Two-sided bounds for a Dirac particle in a Woods–Saxon well

In the continuum in two dimensions (ħ = c = 1, unit mass), the radial Dirac equations are G′ + κG/r = (1 + E − V)F and F′ − κF/r = (1 − E + V)G, with V = −0.8/(1 + e^(r − 10)). Bound the lowest level above −1 for κ = −1/2, κ = −3/2 and κ = 1/2. Errors are relative to the binding energy 1 − E.

Bounds are rounded outwards (lower ones down, upper ones up). Errors come from the printed numbers.

Eliminating F shows that Q = ∫[(G′ + κG/r)²/(1 + E − V) + (1 − E + V)G²] dr vanishes on an eigenfunction. Its denominator is positive for E > −1, as V ≤ 0. Completing the square with any guess y(r) for −F/G gives Q ≥ ∫(1 + y²)(L − E)G² dr, where L = V + (1 − y² + y′ − 2κy/r)/(1 + y²). So E ≥ inf L. Since Q falls as E rises, any G with Q < 0 at a trial energy under 1 puts a level below it (Talman's minimax). Averages are taken in G². From a simple start, and with coefficients from convex optimization, each step adds the term that does best and can be rounded and proved in interval arithmetic, with near ties going to the shorter formula. A few of the others, picked by rank, are compared with it, using unrounded and uncertified optima. The tables give L at a few radii, the lower bound's error, and the time to round and prove it. Errors are measured from the middle of a validated node count's interval.

Take κ = −1/2.
1. With y = 0.06, L = V + (0.9964 + 0.06/r)/1.0036 ≥ 0.209, tightest at r ≈ 4.4.
2. Adding r/√(100 + r²) removes 38% of the error. That gain would be 96% as large with e^(−0.1r) and 20% with r/(1 + r). The constant drops out. With y = 0.2r/√(100 + r²), y′ + y/r = 0.2(200 + r²)/(100 + r²)^(3/2) and L ≥ 0.22, tightest at r ≈ 5.4.
3. Adding r/(100 + r²) removes 59% of the error. That gain would be 68% as large with r/√(25 + r²) and under 1% with e^(−r). With y = 0.79r/√(100 + r²) − 6.36r/(100 + r²), y′ + y/r = 0.79(200 + r²)/(100 + r²)^(3/2) − 1272/(100 + r²)² and L ≥ 0.2307, tightest at r ≈ 0 and 5.6.
A node count gives 0.23812 < E < 0.23813.
step | L(0.5) | L(1.8) | L(3.7) | L(5.9) | L(8) | error | time
1 | 0.312 | 0.226 | 0.210 | 0.216 | 0.296 | 3.8% | 30 ms
2 | 0.240 | 0.236 | 0.227 | 0.222 | 0.289 | 2.4% | 70 ms
3 | 0.2310 | 0.2322 | 0.2332 | 0.2310 | 0.2807 | 0.97% | 0.2 s
G = √r e^(−0.3r) has ⟨V⟩ ≈ −0.77874 and ⟨0.3²/(1.266 − V)⟩ ≈ 0.04414, whose sum is below −0.734, so E ≤ 0.266 (3.7%). G = √r e^(−0.0302r²) has ⟨V⟩ ≈ −0.790274 and ⟨(0.0604r)²/(1.24 − V)⟩ ≈ 0.030243, whose sum is below −0.76, so E ≤ 0.24 (0.25%). The Schrödinger equation gives about 0.237902, rest mass included, which only the node count excludes.

Take κ = −3/2.
1. With y = 0.1, L = V + (0.99 + 0.3/r)/1.01 ≥ 0.242, tightest at r ≈ 5.6.
2. Adding r/√(400 + r²) removes 47% of the error. That gain would be 97% as large with r e^(−0.5r). The constant drops out. With y = 0.5r/√(400 + r²), y′ + 3y/r = 0.5(1600 + 3r²)/(400 + r²)^(3/2) and L ≥ 0.265, tightest at r ≈ 6.0.
3. Adding r/√(25 + r²) removes 35% of the error. That gain would be 85% as large with r/(25 + r²). With y = 0.88r/√(400 + r²) − 0.127r/√(25 + r²), y′ + 3y/r = 0.88(1600 + 3r²)/(400 + r²)^(3/2) − 0.127(100 + 3r²)/(25 + r²)^(3/2) and L ≥ 0.274, tightest at r ≈ 0 and 6.3.
A node count gives 0.29078 < E < 0.29079.
step | L(2) | L(3.4) | L(5.1) | L(7) | L(9) | error | time
1 | 0.329 | 0.269 | 0.244 | 0.261 | 0.428 | 6.9% | 30 ms
2 | 0.294 | 0.284 | 0.270 | 0.274 | 0.418 | 3.6% | 0.1 s
3 | 0.280 | 0.284 | 0.278 | 0.279 | 0.405 | 2.4% | 0.2 s
G = r^(3/2) e^(−0.43r) has ⟨V⟩ ≈ −0.76288 and ⟨0.43²/(1.326 − V)⟩ ≈ 0.08886, whose sum is below −0.674, so E ≤ 0.326 (5.0%). G = r^(3/2) e^(−0.0365r²) has ⟨V⟩ ≈ −0.778108 and ⟨(0.073r)²/(1.2938 − V)⟩ ≈ 0.071812, whose sum is below −0.7062, so E ≤ 0.2938 (0.43%).

Take κ = 1/2.
1. With y = −0.97/r + 0.1, y′ − y/r = 1.94/r² − 0.1/r and L ≥ 0.242, tightest at r ≈ 5.6.
2. Adding r/√(400 + r²) removes 65% of the error. That gain would be 95% as large with r/(400 + r²). With y = −0.7/r − 0.15 + 0.9r/√(400 + r²), y′ − y/r = 1.4/r² + 0.15/r − 0.9r²/(400 + r²)^(3/2) and L ≥ 0.273, tightest at r ≈ 2.4 and 6.2.
3. Adding r/(20 + r) removes 36% of the error. That gain would be 63% as large with e^(−0.05r). With y = −0.96/r + 0.1 + 4.6r/√(400 + r²) − 5.44r/(20 + r), y′ − y/r = 1.92/r² − 0.1/r − 4.6r²/(400 + r²)^(3/2) + 5.44r/(20 + r)² and L ≥ 0.279, tightest at r ≈ 2.9 and 6.6.
A node count gives 0.28959 < E < 0.28960.
step | L(1) | L(3.3) | L(5.1) | L(6.9) | L(9) | error | time
1 | 0.386 | 0.271 | 0.244 | 0.257 | 0.428 | 6.7% | 0.1 s
2 | 0.354 | 0.277 | 0.278 | 0.277 | 0.402 | 2.3% | 0.1 s
3 | 0.340 | 0.280 | 0.284 | 0.280 | 0.378 | 1.5% | 0.5 s
G = r^(3/2) e^(−0.43r) has ⟨V⟩ ≈ −0.76288 and ⟨(2/r − 0.43)²/(1.325 − V)⟩ ≈ 0.08755, whose sum is below −0.675, so E ≤ 0.325 (5.0%). G = r^(3/2) e^(−0.0361r²) has ⟨V⟩ ≈ −0.777379 and ⟨(2/r − 0.0722r)²/(1.2926 − V)⟩ ≈ 0.069896, whose sum is below −0.7074, so E ≤ 0.2926 (0.42%).

Without the node counts, the best bounds above put E(−3/2) − E(−1/2) between 0.034 and 0.064, and E(1/2) − E(−3/2) between −0.015 and 0.019, which leaves the sign of this spin–orbit splitting open.